Two electrons in a row of four wells, in one dimension

Two electrons (ħ = m = 1) move in the continuum on the whole line, in the potential v(x) = −4 exp(−(x + 3.5)²) − 5 exp(−(x + 1.5)²) − 4 exp(−(x − 1)²) − 5 exp(−(x − 3.5)²). They have the softened Coulomb repulsion w(r) = 2/√(r² + 1). E is the lowest singlet, and E′ the lowest triplet.

Bounds, including those on v and orbital energies, are rounded outwards (lower ones down, upper ones up). Tabulated gaps come from the printed numbers.

Cutting the line at ±7 with Neumann conditions can only lower E, and v ≥ −0.001 outside. With one or two electrons out there, their repulsion dropped and the rest bounded as below, the energy is at least −3.943 − 0.001 = −3.944 or −2 × 0.001 = −0.002. So a lower bound for |x| < 7 holds on the whole line, up to −3.944.

Inside the cuts, orbitals 1 to 4 have energies of at least −3.943, −3.662, −3.042, −2.883. Dropping w gives E ≥ −2 × 3.943 = −7.886.

A preliminary trial state gives E ≤ −7.21. Bazley's inequality w ≥ P[P(w + c)⁻¹P]⁻¹P − c holds for any projection P and shift c > 0. If P keeps the orbital products with energy under the cutoff −7.21 + c, all others stay at or above −7.21, and a finite matrix gives the bound. For the orbitals (1,1) alone, ⟨w⟩ ≈ 1.626 would become 1/0.4866 − 0.5 ≈ 1.555 at c = 0.5. The cutoff −6.71 keeps five singlets and gives −7.220. The final trial state's main configurations in the first eight orbitals have these uncertified weights.
orbitals | energy | in that matrix's lowest state | in the final trial state
(1,2) | −3.943 − 3.662 = −7.605 | 0.9985 | 0.9960
(2,3) | −3.662 − 3.042 = −6.704 | left out | 0.0022
(1,4) | −3.943 − 2.883 = −6.826 | 0.0009 | 0.0008
(1,3) | −3.943 − 3.042 = −6.985 | 0.0003 | 0.0003
(1,1) | −2 × 3.943 = −7.886 | 0.0003 | 0.0002
all others | – | under 0.0005 | 0.0005

Rayleigh–Ritz with walls at ±7 gives upper bounds, and gaps are relative to w's effect, 0.667.
c | cutoff | Neumann states | lower | upper | gap | time
0.5 | −6.71 | 5 | −7.2200 | −7.2160 | 0.60% | 20 ms
2 | −5.21 | 13 | −7.21888 | −7.21874 | 0.021% | 30 ms
5 | −2.21 | 46 | −7.2188484 | −7.2188441 | 0.00064% | 30 ms
So −7.2188484 ≤ E ≤ −7.2188441. Even without w, the enclosures of the orbital energies would leave a gap of 1.7×10⁻⁶. Removing one electron leaves one electron in [−3.94223, −3.94222], costing 3.2766141 to 3.2766284.

The same method encloses the other state.
state | bound without w (inside the cuts) | main orbitals and weight | lower | upper | minus E
lowest triplet | −7.605 | (1,2), over 99% | −7.2188386 | −7.2188343 | [0.0000055, 0.0000141]

Other repulsions give:
w | E | E′ − E (≥ 0 by Lieb–Mattis)
0.2/√(r² + 1) | [−7.72265, −7.72264] | [0.15770, 0.15773]
0.5/√(r² + 1) | [−7.50740, −7.50739] | [0.00055, 0.00057]
1/√(r² + 1) | [−7.41044, −7.41043] | [0.00003, 0.00005]
3/√(r² + 1) | [−7.02892, −7.02891] | [0, 0.00002]